The saturation field of the spin-½ Heisenberg diamond chain

Each cell n ∈ ℤ has spins aₙ, bₙ and cₙ of length ½ (ħ = 1), and

H = H₀ − h Sᶻ_total, with H₀ = Σₙ [aₙ·bₙ + aₙ·cₙ + bₙ·aₙ₊₁ + cₙ·aₙ₊₁ + 2 bₙ·cₙ].

Bracket h_sat, the least h at which the polarized state is a ground state.

Upper bounds are rounded up, after adding a tiny safety margin.

The polarized state has ⟨H₀⟩ = 4 × 1/4 + 2 × 1/4 = 1.5 per cell. A magnon (one spin lowered by a step) of momentum k costs an eigenvalue of h + T, where the Hermitian matrix T has

T_aa = −2, T_bb = −2, T_cc = −2, T_ab = 0.5 (1 + e^(−ik)), T_ac = 0.5 (1 + e^(−ik)), T_bc = 1.

With u = cos k, det(h + T) = (h − 3)(h² − 3h − u + 1). The largest root in h is the same at every k (a flat band). Below it a magnon lowers the energy, so h_sat ≥ h₁ = 3.

For each spin let ν = ½ − Sᶻ and β = S⁺. Then, summing the quadratic form over sites, H = const + β†(h + T)β + V, with

V = Σₙ [ν(aₙ)ν(bₙ) + ν(aₙ)ν(cₙ) + ν(bₙ)ν(aₙ₊₁) + ν(cₙ)ν(aₙ₊₁) + 2 ν(bₙ)ν(cₙ)].

At h = 3, with |A|² = A†A, β†(h + T)β = Σₙ [(1/4) |a⁺ₙ + 2b⁺ₙ + 2c⁺ₙ + a⁺ₙ₊₁|² + (1/4) |a⁺ₙ − a⁺ₙ₊₁|²]. Every part is nonnegative at h₁, so h_sat = h₁ exactly.

For comparison, H is the sum of the translates of

K = a₁·b₁ + a₁·c₁ + b₁·a₂ + c₁·a₂ + 2 b₁·c₁ − h[(1/2) (aᶻ₁ + aᶻ₂) + bᶻ₁ + cᶻ₁],

whose polarized state lies below all its states with 1, 2, 3 and 4 magnons beyond h ≈ 3.00000, 2.434, 1.500 and 0.000, so h_sat ≤ 3.00001.

With coupling g on bₙ·cₙ, the cluster a₁…c₂ confirms each h₁ as h_sat to 0.00001:

g | h₁ | reached at
−2 | 3 | k = 0
0.5 | 3 | k = 0
1 | 3 | k = 0
3 | 4 | every k
4 | 5 | every k
6 | 7 | every k